Sum-rule bounds on the frontier π polarizability of 4-methylimidazole

4-Methylimidazole, C₄H₆N₂, has the SMILES Cc1c[nH]cn1, whose order numbers its heavy atoms. Its heavy atoms are held planar, with these (x, y, z) in Å and their images under x → −x: C1 (0, 0.23, 1.91), C2 (0, 0.13, 0.41), C3 (0, −0.99, −0.37), N4 (0, −0.54, −1.68), C5 (0, 0.83, −1.62), N6 (0, 1.26, −0.39), H on C1 (−0.88, 0.78, 2.27), H on C1 (0, −0.76, 2.37). The other hydrogens lie on the outer bisectors, with C–H = 1.09 Å and N–H = 1.01 Å. π means odd in x. Ĥ is the Coulomb Hamiltonian of 8 π electrons (36 more are frozen) in 7 orbitals: π₁² π₂² π₃² π₄² of Hartree–Fock (RHF) in cc-pVDZ, and the 3 virtual π combinations closest to the STO-3G space. Its rounded integrals define a finite-basis problem, not the continuum one. Energies are in Eh, with totals counted from E(RHF) = −263.877 Eh. The Fock levels are π₁ −0.597 (29% on N4), π₂ −0.542 (41% on C1), π₃ −0.385 (46% on N6), π₄ −0.308 (39% on C3), π₅ 0.282 (38% on C5), π₆ 0.343 (37% on C2) and π₇ 0.665 (47% each on C1 and H). Percentages are uncertified weights of orbitals on atoms (all H together) and, below, of vectors in excitations i → a of the RHF determinant (only the largest are listed).

ψ is the lowest of 490 ¹A′ states (in Cs). An excited state n, at ω above it, has strength s = |⟨n|Z|ψ⟩|², where Z sums the electrons' coordinates. Bound α_zz = 2Σs/ω, and likewise α_yy, in atomic units, from the sums m_k = Σsωᵏ, which are expectation values in ψ, and a sharp floor under ω. Bounds are rounded outwards. Widths are taken from the printed bounds; other table entries, intermediate steps and diagnostics use unrounded values.

Z takes ψ into 489 excited ¹A′ states, as 42% π₃ → π₅ and 39% π₄ → π₆. The lowest (28% π₄ → π₆) has ω ≥ Δ = 0.327. Both ψ and Δ come from an untimed diagonalization, and are then verified. The sums are m₀ = 3.79894, m₁ = 1.86994, m₂ = 0.967883 and m₃ = 0.539350. Putting every ω at Δ gives Unsöld's α_zz ≤ 2m₀/Δ = 7.5979/0.327 ≈ 23.3. The mean is a₁ = m₁/m₀ = 0.49223, so by convexity α_zz ≥ 7.5979/0.49223 ≈ 15.4. With the variance b₁² = m₂/m₀ − a₁² ≈ 0.01249, the worst case is a 2×2 matrix with elements a₁, b₁ and a* that has one level at Δ. That needs a* = 0.327 + 0.01249/(0.49223 − 0.327) ≈ 0.4026, so α_zz ≤ 7.5979/(0.49223 − 0.01249/0.4026) ≈ 16.5. From m₃ the true element is a₂ ≈ 0.8340, and 7.5979/(0.49223 − 0.01249/0.8340) ≈ 15.920 is a lower bound again. In general the sums through m_2k fix k Lanczos steps, and α_zz = 2m₀/(a₁ − b₁²/(a₂ − b₂²/…)). As the derivatives of 1/ω alternate in sign, this is too low when cut off after a_k (Gauss), and too high when closed by the a* that puts a pole at Δ (Radau):
k | a_k | b_k | a* | α_zz ≥ | ≤ | width/middle
1 | 0.4922 | 0.1118 | 0.4026 | 15.4 | 16.5 | 6.9%
2 | 0.8340 | 0.2383 | 0.4586 | 15.920 | 16.008 | 0.55%
3 | 1.256 | 0.4815 | 0.6178 | 15.948 | 15.963 | 0.094%
4 | 1.273 | 0.5057 | 0.7173 | 15.9540 | 15.9566 | 0.016%

The 4 steps take 1 ms. At k = 2, Gauss puts the rounded strengths 3.489 at 0.459 and 0.310 at 0.867, and Radau 0.367 at 0.327, 3.269 at 0.487 and 0.163 at 0.971. The uncertified spectrum's main lines are 0.127 at 0.390 (56% π₄ → π₅), 2.78 at 0.449 (38% π₃ → π₅) and 0.328 at 0.548 (34% π₁ → π₅). Radau's pole at Δ gives 14% of its bound, but the real level only 0.13% of α_zz. The upper side has 60% of the unrounded slack. The oscillator strengths sum to 2m₁ = 3.74, against 8 active electrons.

Y takes ψ into 489 excited ¹A′ states, as 40% π₄ → π₅, 19% π₃ → π₆ and 11% π₂ → π₇. The lowest (28% π₄ → π₆) has ω ≥ Δ = 0.327. Here m₀ = 3.793, so α_yy ≤ 7.587/0.327 ≈ 23.3, and then:
k | a_k | b_k | a* | α_yy ≥ | ≤ | width/middle
1 | 0.5498 | 0.1828 | 0.4770 | 13.7 | 15.9 | 15%
2 | 0.8237 | 0.2002 | 0.4426 | 14.89 | 15.05 | 1.1%
3 | 1.081 | 0.5506 | 0.8015 | 14.954 | 14.988 | 0.23%

By each table's last row, the difference α_zz − α_yy lies in [0.9660, 1.0026], and its sign is settled at k = 2. At a frequency ν < 0.327, 2/ω becomes 1/(ω − ν) + 1/(ω + ν). At k = 4, the ν² coefficient of α_zz lies in [74.44, 74.71], and α_zz(ν) in:
ν | k = 1 | k = 2 | k = 4
0.098 | [16.0, 17.5] | [16.65, 16.80] | [16.7038, 16.7098]
0.2 | [18.4, 22.2] | [19.52, 20.09] | [19.650, 19.692]
0.29 | [23.6, 46.6] | [26.1, 31.7] | [26.58, 27.28]

Changing C1–C2 from 1.50 Å (moving its two sides rigidly), with new orbitals:
C1–C2 | Δ | m₀ | a₁ | b₁ | α_zz at k = 1 | at k = 4
1.30 Å | 0.323 | 4.103 | 0.4775 | 0.100 | [17.18, 18.18] | [17.6676, 17.6702]
1.70 Å | 0.328 | 3.604 | 0.5015 | 0.122 | [14.3, 15.5] | [14.9353, 14.9379]
1.80 Å | 0.329 | 3.533 | 0.5045 | 0.126 | [14.0, 15.2] | [14.5887, 14.5912]

So α_zz falls at each step from 1.30 Å to 1.80 Å.